The best shape of cluster for the Hubbard model on the Cairo pentagonal lattice at n = 19/12

Spin-½ electrons move on an infinite two-dimensional lattice with sites A, B, C, D, E and F in each cell. Each cell's bonds, with the far end's cell offset in brackets, are of two types:
  α: A–C, A–E, B–D, B–E, B–F(1,0), D–A(1,0), B–C(0,1), F–A(0,1)
  β: C–D, E–F
Coordination numbers are 4 for A and B, and 3 for C, D, E and F.

  H = −Σ_bonds t T_ij + Σ_sites U d_i,

with T_ij = Σ_σ (c†_iσ c_jσ + h.c.), n_i = n_i↑ + n_i↓ and d_i = n_i↑ n_i↓. Here t = 1 and U = 12. There are n = 19/12 electrons per site, or 19/2 per cell, and e is the ground-state energy per site.

Which of these clusters of seven sites gives the highest lower bound on e? Sites are named by position, so B10 is site B of cell (1,0).
  (a) B00 C00 D00 F10 A11 C11 D11
  (b) A00 B00 C00 D00 E10 F10 A11
  (c) A00 B00 C00 D00 A10 F10 A11
  (d) A01 B01 C01 D01 F10 A11 F11
  (e) B00 C00 D00 E00 F00 C01 F10
  (f) A00 B00 C00 D00 E00 A10 F10
  (g) A00 B00 C00 D00 E00 C01 F10
  (h) B00 D00 A10 B10 E10 F10 A11
  (i) A00 B00 C00 D00 E00 F00 C01

Bounds are rounded outwards (lower ones down, upper ones up). Gaps come from the printed numbers.

Averaging a ground state over the lattice's symmetries keeps its energy and gives equivalent terms equal means. The equivalent sites are A ~ B and C ~ D ~ E ~ F. So if a cluster operator h has the same total coefficient, for each type of term, as one cell of H − μ Σ n_i, then 6e − 9.5μ = ⟨h⟩, which is at least the lowest level λ of h over all sectors of particle number and Sᶻ. Each bound has its own best μ, and a cluster's means refer to a mixture of the lowest states of h with the right density. A cell has eight α bonds and two β bonds, so with the sites numbered as listed, equal weights are:
cluster | bonds | shape | weight of a bond (α, β) | of a site (A, C)
(a) | α 13 14 45 56, β 23 67 | path | 2, 1 | 1, 4/5
(b) | α 13 24 26 67, β 34 56 | tree | 2, 1 | 2/3, 1
(c) | α 13 24 26 45 67, β 34 | tree | 8/5, 2 | 1/2, 4/3
(d) | α 13 24 27 46 56, β 34 | tree | 8/5, 2 | 2/3, 1
(e) | α 13 14 16 17, β 23 45 | tree | 2, 1 | 2, 2/3
(f) | α 13 15 24 25 27 46, β 34 | 5-ring, two dangling sites | 4/3, 2 | 2/3, 1
(g) | α 13 15 24 25 26 27, β 34 | 5-ring, two dangling sites | 4/3, 2 | 1, 4/5
(h) | α 12 16 23 35 45 67, β 56 | 5-ring, two dangling sites | 4/3, 2 | 1/2, 4/3
(i) | α 13 15 24 25 27, β 34 56 | 5-ring, two dangling sites | 8/5, 1 | 1, 4/5

Upper bounds come from trial states. Uncorrelated sites, filled at random so as to minimize just the on-site terms, have energy 7. A Hartree–Fock state (local spins up to 0.21, a net spin of 0.21 per site) gives e ≤ 6.2137. Separate strips holding 9/10 of the bonds, in matrix-product states of bond dimension 120, give e ≤ 6.2108. A gap is the distance from a lower bound to 6.2108, relative to the energy 7 − 6.2108 = 0.7892 gained over the uncorrelated sites.

Each bound is at its best μ. N lists the particle numbers in one optimal mixture, with uncertified probabilities.
cluster | equal weights | optimized weights | gap | N | seconds
(a) | 5.7947 | 5.8573 | 45% | 11 (0.90), 12 (0.10) | 0.9
(b) | 5.7366 | 5.8713 | 43% | 10 (0.01), 11 (0.96), 12 (0.03) | 2
(c) | 5.8494 | 5.8922 | 40% | 11 | 1
(d) | 5.8322 | 5.9129 | 38% | 11 (0.96), 12 (0.04) | 1
(e) | 5.8978 | 5.9348 | 35% | 10 (0.02), 11 (0.69), 12 (0.29) | 1
(f) | 5.8860 | 5.9639 | 31% | 11 (0.97), 12 (0.03) | 2
(g) | 5.8961 | 5.9605 | 32% | 11 (0.90), 12 (0.10) | 1
(h) | 5.9239 | 5.9634 | 31% | 10 (0.02), 11 (0.98) | 0.9
(i) | 5.8957 | 5.9645 | 31% | 11 (0.884), 12 (0.111), others (0.005) | 1

Cluster (i) is best after optimization, while with equal weights (h) is best. Here a cluster with more bonds always gives the better optimized bound. Reweighting helps (b) most, by 0.1347.

The weights of (a), at μ = 13.72, round to
  h = −3.56(T_13 + T_56)/2 − 4.44(T_14 + T_45)/2 − 2(T_23 + T_67)/2 + 24(d_1 + d_5)/2 + 5.02(d_2 + d_7)/2 + 22.85(d_3 + d_6)/2 + 20.13 d_4 − 27.44(n_1 + n_5)/2 − 6.3(n_2 + n_7)/2 − 26.07(n_3 + n_6)/2 − 22.51 n_4.
With 0, 1, 2, … electrons the lowest levels are about 0.00, −23.55, −39.88, −54.60, −67.52, −79.45, −84.31, −88.06, −91.41, −93.47, −94.75, −95.196, −95.198, −94.39, −92.64. The proved minimum gives e ≥ [−95.1983 + 13.72 × 9.5]/6 ≥ 5.8569. A separate certificate, not shown, has less rounded coefficients, and its own minimum over all particle numbers gives 5.8573.

For (i), at μ = 13.65, h is the sum over rows of the coefficient times the average of the operators.
operators | equal share | mean at equal shares (uncertified) | optimized coefficient, rounded
T_ij on α bonds, total −8:
  T_13 | 1/5 | 0.72 | −1.09
  T_15 | 1/5 | 0.68 | −1.85
  T_24 | 1/5 | 0.74 | −1.83
  T_25 | 1/5 | 0.81 | −2.35
  T_27 | 1/5 | 0.77 | −0.88
T_ij on β bonds, total −2:
  T_34 | 1/2 | 0.56 | −1.19
  T_56 | 1/2 | 0.56 | −0.81
d_i on A and B, total 24:
  d_1 | 1/2 | 0.58 | 5.93
  d_2 | 1/2 | 0.48 | 18.07
d_i on C, D, E and F, total 48:
  d_3 | 1/5 | 0.53 | −1.02
  d_4 | 1/5 | 0.58 | 8.95
  d_5 | 1/5 | 0.47 | 28.13
  d_6 | 1/5 | 0.83 | 5.33
  d_7 | 1/5 | 0.68 | 6.61
n_i on A and B, total −27.3:
  n_1 | 1/2 | 1.57 | −7.35
  n_2 | 1/2 | 1.46 | −19.95
n_i on C, D, E and F, total −54.6:
  n_3 | 1/5 | 1.53 | −0.57
  n_4 | 1/5 | 1.58 | −10.71
  n_5 | 1/5 | 1.46 | −30.61
  n_6 | 1/5 | 1.83 | −5.7
  n_7 | 1/5 | 1.68 | −7.01
The levels are about 0.00, −31.28, −52.11, −63.22, −71.83, −78.87, −84.63, −88.66, −91.86, −93.31, −93.895, −93.888, −93.887, −93.41, −91.80. The proved minimum gives e ≥ [−93.8946 + 13.65 × 9.5]/6 = 5.9634. A separate certificate with less rounded coefficients gives 5.9645. Equal weights let ⟨n_6⟩ exceed ⟨n_5⟩ by 0.37, and the optimum brings both to about 1.61.

The gap 0.2463 of (i) splits among the terms of H by the difference of their uncertified means:
term | coefficient per site | mean in the bound | in the best trial state | part of the gap
T_ij on α bonds | −4/3 | 0.6569 | 0.4757 | 0.242
T_ij on β bonds | −1/3 | 0.5990 | 0.5539 | 0.015
d_i on A and B | 4 | 0.5422 | 0.5548 | 0.050
d_i on C, D, E and F | 8 | 0.6089 | 0.6013 | −0.061

Two shapes can share H, each adding its own λ. Pairing (i) with (f) gives 5.9646, and pairing it with (a), (b), (c), (d), (e), (g) or (h) gains nothing at this precision.

Result: 5.9646 ≤ e ≤ 6.2108, a gap of 31%. The lower bound comes from pairing (i) with (f), by a separate certificate that is not shown.

With U tripled, the optimized bounds become (a) 19.9061, (b) 19.9275, (c) 19.9451, (d) 19.9628, (e) 19.9953, (f) 19.9984, (g) 19.9948, (h) 19.9942 and (i) 20.0004, so the lead is unchanged.